How low can the lattice energy of rigid-ion SrTiF₆ be, over all crystal structures?

Ions are modelled as classical hard spheres with central point charges: Sr²⁺ of radius 1.2 Å, Ti⁴⁺ of radius 0.6 Å and F⁻ of radius 1.35 Å. Two ions that don't overlap have the energy Z_i Z_j/r, with r in Å, so the unit is e²/(4πε₀ Å), about 14.4 eV. The radii only define a model, which needn't reproduce a real compound. Bound E₀, the infimum of the Ewald energy per formula unit over all periodic arrangements with the composition SrTiF₆, at any density and with any cell.

Bounds are rounded outwards (lower ones down, upper ones up), and the separate crystals' energies up. Gaps come from the printed bounds, as does the final percentage saved, which is rounded up.

Onsager spreads each charge over its ion's surface. By Newton's theorem no pair energy changes, and the total with the self-energies Z²/(2R) is a nonnegative field energy. So E₀ ≥ −(4/1.2 + 16/0.6 + 6/1.35)/2 ≈ −(3.3333 + 26.6667 + 4.4444)/2 ≥ −17.23. Shells of like sign may overlap, since that only lowers their repulsion. So the cations' shells can grow by δ if the anions' shrink by δ. The best δ solves 4/(1.2 + δ)² + 16/(0.6 + δ)² = 6/(1.35 − δ)², and δ = 0.63 gives E₀ ≥ −(4/1.83 + 16/1.23 + 6/0.72)/2 ≈ −(2.1858 + 13.0081 + 8.3333)/2 ≥ −11.77.

The contact distances are Sr–Sr 2.4, Sr–Ti 1.8, Sr–F 2.55, Ti–Ti 1.2, Ti–F 1.95, F–F 2.7, and the radius ratios are 0.89 and 0.44. Each structure type (or its antitype) below has its free parameters tuned within a range and is shrunk until ions touch. Only the nearest shells are listed.
type | F around Sr | F around Ti | touching, to 0.5% | volume (Å³) | E, at most
NaSbF₆ | 6 at 2.56, 24 at 4.92 | 6 at 1.95, 24 at 5.19 | Ti–F | 184 | −9.060
The first is Fm-3m with a = 9.028, Sr at (1/2, 1/2, 1/2), Ti at (0, 0, 0), F at (0.216, 0, 0). Separate crystals, SrF₂ (fluorite type, −1.9759) + TiF₄ (SnF₄ type, −7.1164), give −9.092, which is lower.
The NaSbF₆ type lies 2.71 above the better smearing bound. No shells overlap in it, so all of that is field energy.

More generally, replace each pair energy by a smooth h_ij(r) that is no larger beyond contact. If the matrix of Fourier transforms ĥ_ij(k) is positive semidefinite, the sum of h over all pairs and self-pairs is a sum of squares over k, so E₀ ≥ −[h_SrSr(0) + h_TiTi(0) + 6h_FF(0)]/2. A semidefinite program takes h_ij as a Gaussian-smoothed pair energy plus a polynomial in r² times a Gaussian, and interval arithmetic verifies it. Its dual is the relaxed optimum, a set of neighbour shells (uncertified, and counted only above 0.02 neighbours) that no crystal need have. Gaps are relative to the best lattice energy found.
method | F touching Sr | F touching Ti | h_SrSr(0), h_TiTi(0), h_FF(0) | lower bound | gap | seconds (per Gaussian width)
ionic radii | – | – | 3.333, 26.667, 0.741 | −17.23 | 90% | –
shifted radii | – | – | 2.186, 13.008, 1.389 | −11.77 | 29% | –
degree 3 | 3.86 | 11 | 1.738, 9.383, 1.511 | −10.10 | 11% | 0.5
degree 7 | 4.31 | 9.1 | 1.745, 9.430, 1.373 | −9.707 | 6.8% | 1.1
degree 15 | 4.29 | 8.95 | 1.7415, 9.4358, 1.3635 | −9.680 | 6.5% | 2.3
degree 23 | 4.29 | 8.94 | 1.742, 9.436, 1.363 | −9.678 | 6.4% | 3.8
So −9.678 ≤ E₀ ≤ −9.092.

nearest shells | relaxed optimum | NaSbF₆ type
Sr around Sr | 5.34 at 6.03, 0.55 at 7.40 | 12 at 6.38, 6 at 9.03
Ti around Sr | 3.77 at 4.37, 0.32 at 5.38 | 6 at 4.51, 8 at 7.82
F around Sr | 4.29 at 2.55, 12.7 at 4.50 | 6 at 2.56, 24 at 4.92
Ti around Ti | 7.59 at 3.79, 6.46 at 4.71 | 12 at 6.38, 6 at 9.03
F around Ti | 8.94 at 1.95, 33 at 3.90 | 6 at 1.95, 24 at 5.19
F around F | 11.9 at 2.70, 14 at 4.10 | 4 at 2.76, 4 at 3.63
Without the hard cores between like charges, the bound falls to −10.60, and the optimum has F–F pairs at 1.92.

So forming SrTiF₆ from the separate crystals above can save at most 6.5% of their lattice energy.